Is there a complete gap above band 2 of a hexagonal lattice with space group P6₃/mmc?

An atom in the infinite continuum has H = −∇² + V with

V = 0.8 [cos x + cos y + cos(x − y)] + 0.6 [sin x − sin y − sin(x − y)] sin z.

The coordinates are the phases bᵢ·r of the cell's reciprocal basis, so ∇² = ∂x² + ∂x∂y + ∂y² + 1.5∂z², with energies in units of ħ²b₁²/2m. Reciprocal vectors G = (h, j, l) have integer entries, and |G|² = h² + hj + j² + 1.5l². Bound Δ = min E₃(k) − max E₂(k), over the whole Brillouin zone of the primitive cell.

Bounds are rounded outwards (lower ones down, upper ones up), and squared distances are rounded up. Percentages and bounds on Δ come from the printed numbers, unless marked “before rounding” or “by slope”.

Term by term V ≥ −(0.8×3 + 0.6×3) = −4.2, and subdividing the cell proves V ≥ v = −2.76. Treated as separate oscillators (uncertified), the wells give Δ ≈ 1.7.

well at (in units of π) | per primitive cell | V | curvatures κ | quanta √(2κ) | lowest level
(4/3, 2/3, 1/2) | 2 | −2.76 | 1.38, 1.38, 2.34 | 1.66, 1.66, 2.16 | −0.02

Symmetry and time reversal leave 1/24 of the zone, a polyhedron with corners Γ = (0, 0, 0), M = (1/2, 0, 0), K = (1/3, 1/3, 0), A = (0, 0, 1/2), L = (1/2, 0, 1/2) and H = (1/3, 1/3, 1/2), where |k|² ≤ 17/24. Plane waves up to a cutoff give upper bounds. On the rest H(k) ≥ d(G) = (|G| − |k|max)² − 2.76. If every d exceeds 0.7, subtracting Σ V|G⟩⟨G|V/(d − 0.7) over them (Schur) gives a lower matrix, whose levels below 0.7 are lower bounds at every k. Where a coarse search puts the edges, the two matrices give:

G² up to | waves | least d | E₂ at Γ | E₃ at K
3 | 27 | (√4 − 0.842)² − 2.76 ≈ −1.4 | ≤ −0.150, no lower bound | ≤ 0.392, no lower bound
6 | 59 | (√7 − 0.842)² − 2.76 ≈ 0.5 | ≤ −0.272, no lower bound | ≤ 0.329, no lower bound
10.5 | 149 | (√12 − 0.842)² − 2.76 ≈ 4.1 | [−0.28812, −0.28742] | [0.3073, 0.3087]
16.5 | 271 | (√17.5 − 0.842)² − 2.76 ≈ 8.4 | [−0.287670, −0.287656] | [0.308125, 0.308143]

With 271 waves, the symmetry points and corners show that Δ ≤ 0.309 + 0.288 = 0.597:

k | levels for V = 0 | lower bands, roughly | E₂ | E₃
Γ | 0, 1 (×6) | −0.69 | [−0.288, −0.287] | [0.411, 0.412]
M | 1/4 (×2), 3/4 (×2) | −0.58 | [−0.465, −0.464] | [0.353, 0.354]
K | 1/3 (×3) | −0.53 | [−0.529, −0.527] | [0.308, 0.309]
A | 3/8 (×2), 11/8 (×12) | −0.45 | [−0.447, −0.446] | [0.637, 0.638]
L | 5/8 (×4) | −0.42 | [−0.423, −0.422] | [0.361, 0.362]
H | 17/24 (×6) | −0.42 | [−0.420, −0.419] | [0.350, 0.351]

In between, use that H(k) − |k|² is affine in k. Cut the domain into eight cells and freeze the two lowest states of each centre. Their top Ritz value is at least E₂ and convex in k, so the corners prove E₂ ≤ −0.117:

corners (worst 6 cells) | top Ritz value there
Γ, M, K, (1/6, 1/6, 1/4) | −0.117, −0.415, −0.453, −0.312
Γ, A, (1/4, 0, 1/4), (1/6, 1/6, 1/4) | −0.139, −0.233, −0.329, −0.327
Γ, M, (1/4, 0, 1/4), (1/6, 1/6, 1/4) | −0.160, −0.389, −0.328, −0.327
(1/6, 1/6, 1/4), M, K, H | −0.321, −0.377, −0.471, −0.237
(1/4, 0, 1/4), M, L, (1/6, 1/6, 1/4) | −0.337, −0.362, −0.264, −0.332
(1/6, 1/6, 1/4), A, L, H | −0.284, −0.293, −0.348, −0.314

For E₃, cut the domain afresh, and in each cell add to the lower matrix a large multiple of the projector on the centre's two lowest states. That has rank two, so the least eigenvalue μ is still at most E₃. For any point c, μ − |k − c|² is concave in k, so its least value at the corners bounds the whole cell. With rounded entries this gives E₃ ≥ 0.123:

corners (worst 6 cells) | μ there | c | squared distance to c | least difference
(1/6, 1/6, 1/4), M, K, H | 0.403, 0.301, 0.294, 0.194 | (0.4, 0.21, 0.31) | 0.072, 0.178, 0.156, 0.066 | 0.123
(1/6, 1/6, 1/4), M, L, H | 0.420, 0.334, 0.269, 0.240 | (0.4, 0.2, 0.3) | 0.068, 0.165, 0.090, 0.074 | 0.166
Γ, M, K, (1/6, 1/6, 1/4) | 0.261, 0.329, 0.263, 0.413 | (0.17, 0.17, 0) | 0.087, 0.082, 0.081, 0.094 | 0.174
(1/4, 0, 1/4), M, L, (1/6, 1/6, 1/4) | 0.431, 0.351, 0.217, 0.413 | (0.5, 0, 0.34) | 0.075, 0.174, 0.039, 0.096 | 0.177
(1/4, 0, 1/4), A, L, (1/6, 1/6, 1/4) | 0.425, 0.535, 0.247, 0.400 | (0.48, 0.01, 0.48) | 0.135, 0.236, 0.001, 0.153 | 0.246
Γ, M, (1/4, 0, 1/4), (1/6, 1/6, 1/4) | 0.308, 0.350, 0.435, 0.428 | (0.21, 0, 0) | 0.045, 0.085, 0.096, 0.117 | 0.263

Conversely, E₂ ≥ −0.287670 at Γ and E₃ ≤ 0.308143 at K, so Δ ≤ 0.595813. The slack is the distance to that, as a share of its size. Now bisect the worst cell repeatedly, each half keeping its parent's bound if that is better. Here the corner values and distances aren't rounded. For comparison, the last column uses only that √(E + 2.76) has slope at most 1 in k, with at least as many cells.

cells | max E₂ ≤ | min E₃ ≥ | Δ ≥ | slack | time | Δ ≥, by slope
3 + 3 | 0.044 | 0.013 | −0.031 | 105% | 0.2 s | −2.720
8 + 8 | −0.117 | 0.127 | 0.244 | 59% | 0.6 s | −1.871
40 + 40 | −0.279 | 0.287 | 0.566 | 5.0% | 3.4 s | −0.776
200 + 200 | −0.287650 | 0.308124 | 0.595774 | 0.0065% | 17 s | −0.062

So 0.595774 ≤ Δ ≤ 0.595813, and the gap is complete. Before rounding, the cutoff's uncertainty in the two levels behind the upper bound makes up 80% of this interval. Discarding the cells whose bounds rule them out puts the maximum within 0.098 of Γ and the minimum within 0.0092 of K, up to symmetry, so the gap is indirect. The oscillator estimate is about 2.9 times the gap.

The same proof at other depths gives:

V scaled by | max E₂ | min E₃ | Δ
0.25 | [0.770, 0.771] | [0.476, 0.478] | [−0.295, −0.292]
0.5 | [0.450, 0.451] | [0.502, 0.505] | [0.051, 0.055]
0.75 | [0.095, 0.098] | [0.437, 0.438] | [0.339, 0.343]
1 | [−0.287670, −0.287650] | [0.308124, 0.308143] | [0.595774, 0.595813]

The gap opens between 0.25 and 0.5 times this depth.